A one-dimensional cluster A₂BC with contact forces

The real line holds two bosons A of mass 3, one particle B of mass 3 and one particle C of mass 5. H = Σpᵢ²/2mᵢ + Σgᵢⱼδ(xᵢ − xⱼ) over six pairs (ħ = 1), where g(AA) = −2, g(AB) = 1, g(AC) = −1 and g(BC) = −2. Is A₂BC stable, and where is the bottom E of its spectrum?

Decimal bounds, including those on the margin of stability, are rounded outwards (lower ones down, upper ones up). Percentages come from the printed bounds.

A pair of reduced mass μ has the cusp exp(−κ|x|), with κ = −μg: κ(AA) = 2 × 3/2 = 3, κ(AB) = −1 × 3/2 = −3/2, κ(AC) = 1 × 15/8 = 15/8 and κ(BC) = 2 × 15/8 = 15/4. So A₂ is bound at −½ × 3 × 2 = −3, AC is bound at −½ × 15/8 × 1 = −15/16 and BC is bound at −½ × 15/4 × 2 = −15/4.

Hall–Post: the internal kinetic energy is the sum of the pairs' relative ones with weights (mᵢ + mⱼ)/14, and each weight divides that pair's energy. Dropping the AB repulsion leaves E ≥ −3/(3/7) − 2 × (15/16)/(4/7) − (15/4)/(4/7) = −539/32 ≥ −16.8438.

Barta: E is at least the least Hψ/ψ of any positive ψ. The product ψ of the six cusps cancels every δ, and decays in each gap at the rate a = Σκ of the pairs spanning it. With vᵢ = −∂ᵢ ln ψ/mᵢ, the six orderings up to reflection have
ordering | a | v | Hψ/ψ = −Σ½mv² | probability
AABC | 27/8, 3/4, 15/2 | −9/8, 7/8, −9/4, 3/2 | −243/128 − 147/128 − 243/32 − 45/8 = −1041/64 | 171/2200
AACB | 27/8, 3/4, 3/4 | −9/8, 7/8, 0, 1/4 | −243/128 − 147/128 − 3/32 = −201/64 | 171/220
ABAC | 27/8, 57/8, 15/2 | −9/8, −5/4, −1/8, 3/2 | −243/128 − 75/32 − 3/128 − 45/8 = −633/64 | 9/1100
ABCA | 27/8, 57/8, 27/8 | −9/8, −5/4, 3/4, 9/8 | −243/128 − 75/32 − 45/32 − 243/128 = −483/64 | 1/55
ACAB | 27/8, 57/8, 3/4 | −9/8, −3/4, 17/8, 1/4 | −243/128 − 45/32 − 867/128 − 3/32 = −651/64 | 9/110
BAAC | 3/4, 57/8, 15/2 | −1/4, −17/8, −1/8, 3/2 | −3/32 − 867/128 − 3/128 − 45/8 = −801/64 | 81/2200
The least value, in AABC, proves E ≥ −1041/64 ≥ −16.2657. The probabilities go as 1/Πa, and averaging gives E ≤ −22953/4400 ≤ −5.2165.

The v need not be a gradient. Squaring ∂ᵢ + mᵢvᵢ proves E ≥ −max Σ½mv² whenever the separation speeds of two neighbours, before and after their exchange, add up to at least −2g: 4 for AA, −2 for AB, 2 for AC and 4 for BC. The optimum rounds to this, with v reversed and negated in mirror images.
ordering | v | Σ½mv²
AABC | −1, 1, −1.51, 0.9 | 8.44515
AACB | −1.77, 0.23, −0.02, 1.57 | 8.47705
ABAC | −1, −0.94, −0.35, 1.37 | 7.7014
ABCA | −1.22, −1.25, 0.79, 1.14 | 8.086
ACAB | −1.34, −0.34, 1.91, 0 | 8.45455
BAAC | 0, −1.91, 0.09, 1.09 | 8.45455
In AABC, for instance, AA has 2 × 2 = 4, AB has −2.51 + 0.59 = −1.92 with ABAC and BC has 2.41 + 1.59 = 4 with AACB. Hence E ≥ −8.47705.

For an upper bound, let the rate in a gap depend freely on the two groups that it separates: a = 4.1 for A–ABC, 2.7 for B–A₂C, 6.5 for C–A₂B, 2.4 for A₂–BC and 7.4 for AB–AC.
ordering | probability, rounded to sum to 1 | v | Σ½mv² | contacts Σga
AABC | 0.1812 | −41/30, 17/30, −41/30, 1.3 | 10.31 | −8.2 + 2.4 − 13 = −18.8
AACB | 0.4362 | −41/30, 17/30, −0.06, 0.9 | 4.507 | −8.2 − 2.4 − 5.4 = −16
ABAC | 0.0588 | −41/30, −1.1, 0.3, 1.3 | 8.977 | 4.1 + 7.4 − 6.5 = 5
ABCA | 0.0931 | −41/30, −1.1, 0.66, 41/30 | 8.507 | 4.1 − 14.8 − 4.1 = −14.8
ACAB | 0.1415 | −41/30, −0.66, 47/30, 0.9 | 8.787 | −4.1 − 7.4 + 2.7 = −8.8
BAAC | 0.0892 | −0.9, −47/30, 0.3, 1.3 | 9.257 | 2.7 − 14.8 − 6.5 = −18.6
The unrounded entries give E ≤ −7.1516, and sums of 3, 8 and 24 such functions, with identical particles told apart and then symmetrized, give −7.3193, −7.4617 and −7.4847 (0.83 s).

Against E ≤ −7.4847, relative gaps are 125% for Hall–Post, 117% for Barta and 13% for the unrounded v, whose bound is −8.4583 (8 ms). Dropping the AB repulsion lowers that to −10.319. Uncertified, the optimum's multipliers (and the trial state) give probability 0.291 (0.384) to AACB, 0.303 (0.209) to AABC and 0.234 (0.154) to ACAB, the trial state's three likeliest orderings, while ⟨δ⟩ is 3.44 (3.22) for AA, under 0.01 (0.82) for AB, 2.28 (2.07) for AC and 2.74 (3.01) for BC.

The same bound on the fragments gives thresholds of −27/4 for A₂ + BC, at least −6.2865 for B + A₂C, at least −4.0324 for A + ABC, at least −3.0001 for C + A₂B and −15/16 for AB + AC. So A₂BC is stable, by at least 0.7347 and at most 1.7083, against A₂ + BC.